A Schur complement for the Bose–Hubbard model on a square pyramid

The bonds ⟨ij⟩ are 1–2, 1–4, 1–5, 2–3, 2–5, 3–4, 3–5, 4–5. N bosons have H = −Σ t(bᵢ†bⱼ + bⱼ†bᵢ) + Σ U nᵢ(nᵢ − 1)/2. Enclose the lowest eigenvalue E₀ for
  (a) N = 3; t = 1; U = 3
  (b) N = 3; t = 1; U = 3 on site 5 and 4 elsewhere

Bounds, including intermediate ones, are rounded outwards (lower ones down, upper ones up). Percentages come from the rounded numbers as printed.

(a) Use the symmetric wavefunction ψ of the N positions, labelled by the sites' occupations. A hop from a site with n bosons then carries a factor n. No off-diagonal element is positive, so by Perron–Frobenius some ground state is nonnegative and has every symmetry. Up to the site permutations (1 2 3 4) and (1 3), the amplitudes (with their weights) are ψ₁ on 30000 (4), ψ₂ on 21000 (24), ψ₃ on 20100 (12), ψ₄ on 20001 (12), ψ₅ on 11100 (24), ψ₆ on 11001 (24), ψ₇ on 10101 (12), ψ₈ on 10002 (12), ψ₉ on 00003 (1). The weight w counts the configurations that share an amplitude, times N!/Π nᵢ!. H is symmetric for the squared norm Σ wψ², and ⟨H⟩ = Σ wψ(Hψ)/Σ wψ². On the amplitudes, H acts as
  (Hψ)₁ = 9ψ₁ − 6ψ₂ − 3ψ₄
  (Hψ)₂ = −ψ₁ + ψ₂ − ψ₃ − ψ₄ − 2ψ₅ − 2ψ₆
  (Hψ)₃ = −2ψ₂ + 3ψ₃ − ψ₄ − 4ψ₅ − 2ψ₇
  (Hψ)₄ = −ψ₁ − 2ψ₂ − ψ₃ + 3ψ₄ − 4ψ₆ − 2ψ₈
  (Hψ)₅ = −2ψ₂ − 2ψ₃ − 2ψ₅ − 2ψ₆ − ψ₇
  (Hψ)₆ = −2ψ₂ − 2ψ₄ − 2ψ₅ − 2ψ₇ − 2ψ₈
  (Hψ)₇ = −2ψ₃ − 2ψ₅ − 4ψ₆ − 2ψ₈
  (Hψ)₈ = −2ψ₄ − 4ψ₆ − 2ψ₇ + ψ₈ − ψ₉
  (Hψ)₉ = −12ψ₈ + 9ψ₉

Single out ψ₅, which has the lowest diagonal entry. Call its index a, and write Hₐₖ for the coefficient of ψₖ in (Hψ)ₐ. The block Q of the other amplitudes has no positive off-diagonal element. So for any positive vector u, it exceeds the diagonal matrix of the ratios dₖ = (Qu)ₖ/uₖ by a sum of squares. Eliminating those amplitudes then proves H ≥ E, if E is below every dₖ and Σₖ HₐₖHₖₐ/(dₖ − E) ≤ Hₐₐ − E. With u = (1, …, 1) the ratios are 0, −4, −2, −7, −8, −8, −8, −3, and E = −9.19 passes:
  4/(−4 + 9.19) + 8/(−2 + 9.19) + 4/(−8 + 9.19) + 2/(−8 + 9.19) ≤ 6.9254 ≤ −2 + 9.19 = 7.19.

With u = (4, 7, 8, 8, 11, 12, 10, 7) the ratios are −15/2, −5, −11/4, −33/4, −74/11, −20/3, −81/10, −57/7, and E = −8.34 passes:
  4/(−5 + 8.34) + 8/(−11/4 + 8.34) + 4/(−74/11 + 8.34) + 2/(−20/3 + 8.34) ≤ 6.3043 ≤ −2 + 8.34 = 6.34.

For an upper bound, ψ = (3, 5, 6, 6, 8, 9, 10, 8, 5) has Hψ = (−21, −44, −50, −53, −66, −74, −80, −65, −51) and ⟨H⟩ = (−252 − 5280 − 3600 − 3816 − 12672 − 15984 − 9600 − 6240 − 255)/(36 + 600 + 432 + 432 + 1536 + 1944 + 1200 + 768 + 25) ≤ −8.2746. Second-order perturbation theory, Hₐₐ − Σₖ HₐₖHₖₐ/(Hₖₖ − Hₐₐ), gives −2 − 4/3 − 8/5 − 2 − 1 ≈ −7.933, provably too high.

Hence −8.34 ≤ E₀ ≤ −8.2746, a gap of 0.79% of the trial energy's depth below the best unsymmetrized configuration (at 0). Numerically (uncertified) E₀ ≈ −8.2821, so the lower bound has 89% of the slack.

(b) Now
  (Hψ)₁ = 12ψ₁ − 6ψ₂ − 3ψ₄
  (Hψ)₂ = −ψ₁ + 2ψ₂ − ψ₃ − ψ₄ − 2ψ₅ − 2ψ₆
  (Hψ)₃ = −2ψ₂ + 4ψ₃ − ψ₄ − 4ψ₅ − 2ψ₇
  (Hψ)₄ = −ψ₁ − 2ψ₂ − ψ₃ + 4ψ₄ − 4ψ₆ − 2ψ₈
  (Hψ)₅ = −2ψ₂ − 2ψ₃ − 2ψ₅ − 2ψ₆ − ψ₇
  (Hψ)₆ = −2ψ₂ − 2ψ₄ − 2ψ₅ − 2ψ₇ − 2ψ₈
  (Hψ)₇ = −2ψ₃ − 2ψ₅ − 4ψ₆ − 2ψ₈
  (Hψ)₈ = −2ψ₄ − 4ψ₆ − 2ψ₇ + ψ₈ − ψ₉
  (Hψ)₉ = −12ψ₈ + 9ψ₉

Single out ψ₅. With u = (1, …, 1) the ratios are 3, −3, −1, −6, −8, −8, −8, −3, and E = −9.17 passes:
  4/(−3 + 9.17) + 8/(−1 + 9.17) + 4/(−8 + 9.17) + 2/(−8 + 9.17) ≤ 6.7557 ≤ −2 + 9.17 = 7.17.

With u = (9, 18, 21, 22, 34, 37, 31, 22) the ratios are −22/3, −14/3, −16/7, −8, −108/17, −240/37, −245/31, −87/11, and E = −8.1 passes:
  4/(−14/3 + 8.1) + 8/(−16/7 + 8.1) + 4/(−108/17 + 8.1) + 2/(−240/37 + 8.1) ≤ 6.0701 ≤ −2 + 8.1 = 6.1.

For an upper bound, ψ = (2, 4, 5, 5, 7, 8, 9, 7, 5) has Hψ = (−15, −34, −39, −41, −57, −64, −70, −58, −39) and ⟨H⟩ = (−120 − 3264 − 2340 − 2460 − 9576 − 12288 − 7560 − 4872 − 195)/(16 + 384 + 300 + 300 + 1176 + 1536 + 972 + 588 + 25) ≤ −8.0564. Second-order perturbation theory gives −2 − 1 − 4/3 − 2 − 1 ≈ −7.333, provably too high.

Hence −8.1 ≤ E₀ ≤ −8.0564, a gap of 0.54% of the trial energy's depth below the best unsymmetrized configuration (at 0). Numerically E₀ ≈ −8.0607, so the lower bound has 90% of the slack.